Weighted clusters for the mixed-spin (1/2, 1) Heisenberg model on the two-sublattice NbO net

Spins 1/2 (A sites) and 1 (B sites) sit on the infinite NbO net (a cubic net of square-planar sites). Its 3D cell has six sites (A1 to A3, B1 to B3), and B1(−1,0,0) is B1 shifted by (−1,0,0) cells. Each cell's twelve bonds are equivalent, with J = 1: A1–B1, A1–B1(−1,0,0), A1–B3, A1–B3(0,0,−1), A2–B1, A2–B1(0,1,0), A2–B2, A2–B2(0,0,−1), A3–B2, A3–B2(−1,0,0), A3–B3, A3–B3(0,1,0).
H = Σ J Sᵢ·Sⱼ counts each bond once, with ħ = 1. Bound the ground-state energy per site, e.

Bounds are rounded outwards (lower ones down, upper ones up), and a tiny safety margin can shift even round values. Gaps and percentages come from the printed numbers.

Let c be the mean of ⟨S·S⟩ over the bonds. Then e = 2c. Adding angular momenta shows 4c ≥ −5/2 on a four-arm star (A1, B1, B3, B1(−1,0,0), B3(0,0,−1)). Multiplying by 0.5 gives e ≥ −1.2500.

Any state bounds e from above. These repeat a unit along the given cell vectors, perhaps with commuting or disjoint gates on top, so that interval arithmetic can evaluate them on the infinite lattice.
optimized unit | repeated by | e ≤
six unentangled spins | (1,0,0) (0,1,0) (0,0,1) | −1 + 10⁻⁶
six spins with 12 commuting gates exp(−iθSᶻSᶻ), one a bond, in local axes | (1,0,0) (0,1,0) (0,0,1) | −1.1799
one 12-site cluster | (1,1,0) (1,0,1) (0,1,1) | −1.1146
one 12-site cluster joined by four 3-site gates | (1,0,0) (0,1,0) (0,0,2) | −1.1775

For Anderson's cluster bound, spread one cell's total coupling, 12 for c, over the matching terms in a cluster, to make an operator W. Averaged over its symmetry copies, ⟨W⟩ = 6e in the ground state, so e ≥ λ/6 for its lowest eigenvalue λ. The weights can be tuned, and other terms added with weights that cancel over equivalent places, since neither changes that average. These are six of 43 clusters tried with tuned weights, each the best trade-off of bound and simplicity in its size range, except V, picked as a weaker contrast:
I, A1 with two of its four neighbours: A1, B3, B3(0,0,−1)
II, A1 with its four neighbours: A1, B1, B3, B1(−1,0,0), B3(0,0,−1)
III, A1 with its four neighbours and one further site: A1, B1(−1,0,0), B1, B3, B3(0,0,−1), A1(−1,0,0)
IV, A1 with its four neighbours and four further sites: A1, B1, B3, B1(−1,0,0), B3(0,0,−1), A1(1,0,0), A1(−1,0,0), A1(0,0,1), A1(0,0,−1)
V, B1 with its four neighbours and four further sites: B1, A1, A2, A1(1,0,0), A2(0,−1,0), B1(1,0,0), B1(−1,0,0), B1(0,1,0), B1(0,−1,0)
VI, A1 with its four neighbours and eight further sites: A1, B1, B3, B1(−1,0,0), B3(0,0,−1), A2, A3, A2(−1,0,0), A2(0,−1,0), A3(0,−1,0), A3(0,0,−1), A2(−1,−1,0), A3(0,−1,−1)

The table has certified lower bounds on e, with the number of free weights in brackets. The gap is from a row's best bound to the best trial state's energy, relative to that energy's magnitude, 1.1799.
cluster | sites | bonds | equal weights | tuned weights | added pair terms | added four-site terms | gap | seconds
I | 3 | 2 | −1.5001 | none free | none free | not run | 27% | <0.1
II | 5 | 4 | −1.2501 | none free | none free | none free | 5.9% | <0.1
III | 6 | 5 | −1.3596 | −1.2501 (3) | −1.2501 (7) | −1.2501 (12) | 5.9% | 0.2
IV | 9 | 8 | −1.5326 | −1.2501 (1) | none free | none free | 5.9% | 0.3
V | 9 | 8 | −1.4388 | −1.4013 (1) | none free | none free | 19% | 0.4
VI | 13 | 12 | −1.5575 | −1.2497 (1) | −1.2495 (2) | not run | 5.9% | 6
On VI, tuned weights close 82% of the gap from −1.5575 and added pair terms 0.053%. The 6 sites of III beat the 9 of V by 0.1512.

Number the sites of II from 1 to 5. Equal weights put 3 for c on 1–2, 1–3, 1–4, 1–5. For total Sᶻ = 3/2, 5/2, 7/2, 9/2, W's lowest levels are −7.5000, −7.5000, −7.5000, 6.0000, and no other sector goes below the least of them. Interval Cholesky factorization proves W ≥ −7.5001, so e ≥ −1.2501.

The best lower bound is the table's entry for VI with added pair terms, whose certificate isn't printed. So −1.2495 ≤ e ≤ −1.1799, which is 0.1799 to 0.2495 below the unentangled state's −1. Quantum Monte Carlo on 1296 sites at temperature 1/20 gives an uncertified −1.1961 ± 0.0002, 77% of the way from the lower bound to the upper.